How much frustration a ferromagnet on a 4/9-depleted face-centred cubic lattice survives, J = (−1, −1, J₃)

Spins 1/2 sit on an infinite face-centred cubic lattice with 4/9 of its sites removed. Its 3D cell has five sites (A1 to A4, B), and A3(−1,0,0) is A3 shifted by (−1,0,0) cells. Each cell's 14 bonds form three symmetry classes:
class 1, J₁ = −1: A1–A3, A1–A3(−1,0,0), A1–A4, A1–A4(−1,0,0), A2–A3, A2–A3(−1,0,0), A2–A4, A2–A4(−1,0,0) (making one-dimensional strands)
class 2, J₂ = −1: A1–B(−1,0,−1), A2–B(0,−1,0), A3–B, A4–B(0,−1,−1) (making four-arm stars)
class 3, J₃ > 0: A1–A2, A3–A4 (making dimers)
H = Σ J Sᵢ·Sⱼ counts each bond once, with ħ = 1. Bound J₃*, the largest J₃ at which the fully polarized state is a ground state.

Bounds are rounded outwards (lower ones down, upper ones up). Gaps and percentages come from the printed bounds.

Let p₁, p₂, p₃ average the singlet projector Π = 1/4 − S·S by class. A cell's energy exceeds the polarized state's by 8p₁ + 4p₂ − 2J₃p₃. Three spins obey aΠ₁₂ + bΠ₂₃ ≥ Π₁₃/(1/a + 1/b) for a, b > 0, like conductances in series. The path A1–A4–A2 spans a class-3 bond. Sharing each ferromagnetic coupling among that path's symmetry copies gives 2 to each of its two class-1 bonds. So J₃* ≥ 1/(2 × 1/2) = 1.

To test magnons of long wavelength, tilt the spins by small angles proportional to u = 0, 1, 0, 1, 0 on A1, A2, A3, A4, B, growing by 0, −1 and 0 per cell along the axes. A bond's Π is then proportional to (Δu)², and by class Σ(Δu)² is 4 × 1² = 4, 0 and 2 × 1² = 2. So J₃* ≤ 4/2 = 2.

Each of these optimized states lies below the polarized one for J₃ over its entry, by interval arithmetic.
state | J₃* ≤
two magnons over 3000 nearby relative positions, with Bloch phases (0°, 0°, 0°) per cell | 1.835
three magnons over 9000 nearby relative positions, with Bloch phases (0°, 0°, 180°) per cell | 1.711
four magnons over 12000 nearby relative positions, with Bloch phases (0°, 0°, 0°) per cell | 1.644
two 10-site clusters, repeated by (2,−1,1) (1,1,0) (0,1,1), with p₃ = 0.96 | 1.393
one 10-site cluster joined by one 4-site and two 3-site gates, repeated by (2,0,0) (1,0,1) (0,1,0), with p₃ = 0.96 | 1.366

Spread the coefficients of 8p₁ + 4p₂ − 2J₃p₃ over a cluster to make an operator W, perhaps with added terms whose weights cancel over equivalent places. If W ≥ 0, then summing its symmetry copies shows that no state lies below the polarized one, so J₃* ≥ J₃. Here are six of 50 clusters tried with tuned weights, each the best trade-off of bound and simplicity in its size range, except V, picked as a weaker contrast:
I, a class-1 bond with four of its eight neighbours: A1, A3, A2, A4, B, B(−1,0,−1)
II, a tetrahedron with four of its eight neighbours: A1, A2, A3, A4, B, B(0,−1,0), B(−1,0,−1), B(0,−1,−1)
III, a hexagon with four of its 16 neighbours: A1, A3, B, A2(0,1,0), A4(−1,1,0), B(−1,0,−1), A2, A4, A1(0,1,0), A3(−1,1,0)
IV, a tetrahedron with its eight neighbours: A1, A2, A3, A4, A1(1,0,0), A2(1,0,0), A3(−1,0,0), A4(−1,0,0), B, B(0,−1,0), B(−1,0,−1), B(0,−1,−1)
V, a class-2 bond with six of its eight neighbours and five further sites: A1, B(−1,0,−1), A2(−1,1,−1), A2, A1(−1,1,−1), A3, A4, A3(−1,0,0), A4(−1,0,0), A3(−1,1,−1), A4(−1,1,−1), A3(−2,1,−1), A4(−2,1,−1)
VI, a hexagon with eight of its 16 neighbours: A1, A3, B, A2(0,1,0), A4(−1,1,0), B(−1,0,−1), A1(0,1,0), A3(−1,1,0), A2(−1,1,0), A1(−1,1,0), A4(0,1,0), A2, A4, A3(0,1,0)
The table has the best J₃ at which a search by Newton's method certified each, to 0.001, with the number of free weights in brackets.
cluster | sites | equal weights | tuned weights | added pair terms | added four-site terms | gap relative to 1.366 | seconds
I | 6 | 1.180 | 1.181 (2) | 1.185 (3) | 1.190 (9) | 13% | 0.3
II | 8 | 1.190 | none free | none free | none free | 13% | 0.3
III | 10 | 1.198 | 1.198 (2) | 1.200 (3) | 1.204 (9) | 12% | 0.7
IV | 12 | 1.110 | 1.195 (2) | 1.195 (3) | not run | 13% | 1
V | 13 | 1.094 | 1.190 (2) | none free | not run | 13% | 2
VI | 14 | 0.989 | 1.201 (12) | 1.205 (29) | not run | 12% | 32

At J₃ = 1.2, number the sites of VI from 1 to 14 and share out these weights evenly:
Π, class 1, total 8: 0.77 over 1–2; 1.69 over 1–13, 2–12; 0.57 over 4–5; 1.41 over 4–8, 5–7; 0.44 over 4–11, 5–9; 0.44 over 4–14, 5–10; 0.76 over 7–8; 0.52 over 7–11, 8–9; 0.54 over 7–14, 8–10; 0.86 over 12–13
Π, class 2, total 4: 1.76 over 1–6, 2–3; 2.24 over 3–4, 5–6
Π, class 3, total −2.4: −1.02 over 1–12, 2–13; −1.33 over 4–7, 5–8; −0.05 over 9–10, 11–14
Interval Cholesky factorization proves W ≥ 0.00053 outside the polarized multiplet, where it vanishes, so J₃* ≥ 1.2. The table's 1.201 comes from a separate certificate at that J₃, with the weights tuned to seven decimals.

The best lower bound is the table's entry for VI with added pair terms, whose certificate isn't printed. So 1.205 ≤ J₃* ≤ 1.366. Cluster VI closes 56% of the distance from 1 to 1.366. The softest single magnon found would put the threshold at 2.000, which the state of one 10-site cluster joined by one 4-site and two 3-site gates proves too high by at least 0.634.